Charge transfer with four strictly correlated electrons on 7 sites of a square lattice

A finite lattice model has four electrons, at most one per site. The sites are A (0,0), B (1,0), C (4,0), D (4,2), E (3,3), F (4,3), G (5,3). The Coulomb pair energy 120/r is rounded to w = 120, 85, 60, 40, 38, 33, 30, 28, 27, 24, 21 at squared distances r² = 1, 2, 4, 9, 10, 13, 16, 18, 20, 25, 34. For 0 ≤ x ≤ 0.7 the mean occupations are ρ = A 1 − x, B 0.3 + x, C 0.7 − x, D 0.7, E 0.5, F 0.5, G 0.3 + x. A plan is a mixture of configurations (lists of occupied sites) with these means, and V(x) is the least mean repulsion of any plan.

The pair energies are
    B  C  D  E   F   G
A 120 30 27 28  24  21
B     40 33 33  28  24
C        60 38  40  38
D           85 120  85
E              120  60
F                  120

Lower bounds. For a potential u on the sites, let c be the least of repulsion minus summed u over the 35 configurations. Averaging over a plan gives V(x) ≥ c + Σ u_i ρ_i(x), a line of slope u_B + u_G − u_A − u_C. Each u below is optimal at the stated x, and a configuration that attains c is in brackets.
1. At x = 0, u = (33, 51, 0, 87, 43, 76, 34) has c = 352 − 247 = 105 (ABDF) and Σuρ = 178.9 + 52x, so V ≥ 283.9 + 52x.
2. At x = 0.7, u = (47, 64, 0, 120, 57, 147, 105) has c = 352 − 378 = −26 (ABDF) and Σuρ = 283.7 + 122x, so V ≥ 257.7 + 122x.
3. Lines 1 and 2 cross at x ≈ 0.37, where u = (34, 51, 0, 88, 44, 102, 60) has c = 352 − 275 = 77 (ABDF) and Σuρ = 201.9 + 77x, so V ≥ 278.9 + 77x.
4. Lines 2 and 3 cross at x ≈ 0.47, where u = (47, 64, 0, 88, 57, 115, 73) has c = 352 − 314 = 38 (ABDF) and Σuρ = 235.7 + 90x, so V ≥ 273.7 + 90x.

Upper bounds. At both ends, and wherever the highest line changes, a plan attains it:
x = 0: 0.3 ABDF + 0.3 ACEG + 0.2 ACDE + 0.2 ACDF costs 0.3·352 + 0.3·215 + 0.2·268 + 0.2·301 = 283.9.
Lines 1 and 3, x = 5/25 = 0.2: 0.3 ABDF + 0.3 ACEG + 0.2 ACDF + 0.2 BDEG costs 0.3·352 + 0.3·215 + 0.2·301 + 0.2·320 = 294.3.
Lines 3 and 4, x = 5.2/13 = 0.4: 0.4 BDEG + 0.3 ABDF + 0.2 ACFG + 0.1 ACEG costs 0.4·320 + 0.3·352 + 0.2·273 + 0.1·215 = 309.7.
Lines 4 and 2, x = 16/32 = 0.5: 0.5 BDEG + 0.2 ABDF + 0.2 ACFG + 0.1 ABFG costs 0.5·320 + 0.2·352 + 0.2·273 + 0.1·337 = 318.7.
x = 0.7: 0.5 BDEG + 0.3 ABFG + 0.2 BDFG costs 0.5·320 + 0.3·337 + 0.2·410 = 343.1.
Mixing neighbouring plans attains it in between, so V is exact throughout. Its greatest sag below its end-to-end chord is 8.03, and relative to that the largest gap was 54% with 2 lines and 12% with 3.

At a kink two potentials are optimal, so their difference stops a combination of counts n from fluctuating:
x | slope | in every optimal plan
0.2 | 52 → 77 | 25n(FG) − n(BC) = 24
0.4 | 77 → 90 | n(CD) = 1
0.5 | 90 → 122 | n(DFG) = 2
For any bias b between 90 and 122, V(x) − bx is least at x = 0.5.